A renormalized lower bound for the XXZ chain

Each site n ∈ ℤ has a spin ½, with Pauli matrices Xₙ, Yₙ, Zₙ, and

H = Σₙ [XₙXₙ₊₁ + YₙYₙ₊₁ + 0.25 ZₙZₙ₊₁].

Bound the ground-state energy per site, e, by consistent marginals that a matrix-product tensor compresses.

Bounds are rounded outwards (lower ones down, upper ones up). Gaps come from the printed numbers.

Turning every second spin by π about y makes the summand −XₙXₙ₊₁ + YₙYₙ₊₁ − 0.25 ZₙZₙ₊₁, and all below is in that frame. Take the matrix-product state with A(↑) = [[5, −3], [−3, −1]] and A(↓) = [[5, 3], [3, −1]]. On the entries 11, 12, 22 of a symmetric M, its transfer map M → ΣAMAᵀ is [[50, 0, 18], [0, 8, 0], [18, 0, 2]], with leading eigenvalue 56. Contracting with the fixed point [[0.750, 0], [0, 0.250]] (shown rounded) on both sides gives ⟨XₙXₙ₊₁⟩ = 0.641837, ⟨YₙYₙ₊₁⟩ = −0.587755 and ⟨ZₙZₙ₊₁⟩ = 0.450000, so e ≤ −1.3420. Bond dimension χ = 48 gives e ≤ −1.3807. The best product state found has −1.0000, which puts the correlation energy at about 0.3807. Gaps to −1.3807, in brackets below, are fractions of that.

Minimizing the energy over density matrices of a window whose left and right marginals agree gives e ≥ −2.25001 on 2 sites (228%), −1.545 on 3 (43%), −1.545 on 4 (43%), −1.451 on 5 (18%), −1.451 on 6 (18%), −1.420 on 7 (10%) and −1.420 on 8 (10%), the last in 14 s.

Beyond six sites, keep only ω = (1⊗W⊗1)ρ(1⊗W⊗1)ᵀ, of side 4χ², where W sends the inner spins to the product of their matrices: ↑↑ → [[34, −12], [−12, 10]], ↑↓ → [[16, 18], [−18, −8]], ↓↑ → [[16, −18], [18, −8]], ↓↓ → [[34, 12], [12, 10]], and so on. If R and L multiply in one more spin's matrix on the right and on the left, the next length's ω′ ⪰ 0 has tr_right ω′ = (1⊗R)ω(1⊗R)ᵀ and tr_left ω′ = (L⊗1)ω(L⊗1)ᵀ. The state is also averaged over the rotation by π about z and the rotation by π about x, which the six-site ρ must respect. The true state meets all these conditions whatever the tensor, so each entry below is a lower bound on e. A column ends when it stalls, closes the gap or reaches a preset length.

sites | side of ρ | the tensor above | a χ = 3 tensor with energy −1.368 | a χ = 4 tensor with energy −1.3761
8 | 256 | −1.420 (10%), 0.1 s | −1.420 (10%), 0.4 s | −1.420 (10%), 3 s
12 | 4096 | −1.406 (6.6%), 0.2 s | −1.399 (4.8%), 1 s | −1.398 (4.5%), 13 s
16 | 65536 | −1.405 (6.4%), 0.3 s | −1.393 (3.2%), 2 s | −1.3905 (2.6%), 21 s
24 | 2²⁴ | −1.404 (6.1%), 0.5 s | −1.3893 (2.3%), 4 s | −1.3859 (1.4%), 47 s
32 | 2³² | not run | −1.3888 (2.1%), 5 s | not run

Compression leaves a gap of 0.0052 at best in this table, 7.6 times smaller than the 0.0393 of eight full sites. A random χ = 2 tensor gives −1.406 (6.6%) on 12 sites. Altogether −1.3859 ≤ e ≤ −1.3807. The lower bound comes from the table's entry for 24 sites and χ = 4, and the upper from the state with χ = 48, by separate certificates that are not printed.

uncertified mean, in the turned frame | optimum on 24 sites, χ = 4 | a trial state of large χ
XₙXₙ₊₁ | 0.6367 | 0.6346
YₙYₙ₊₁ | −0.6350 | −0.6326
ZₙZₙ₊₁ | 0.4567 | 0.4539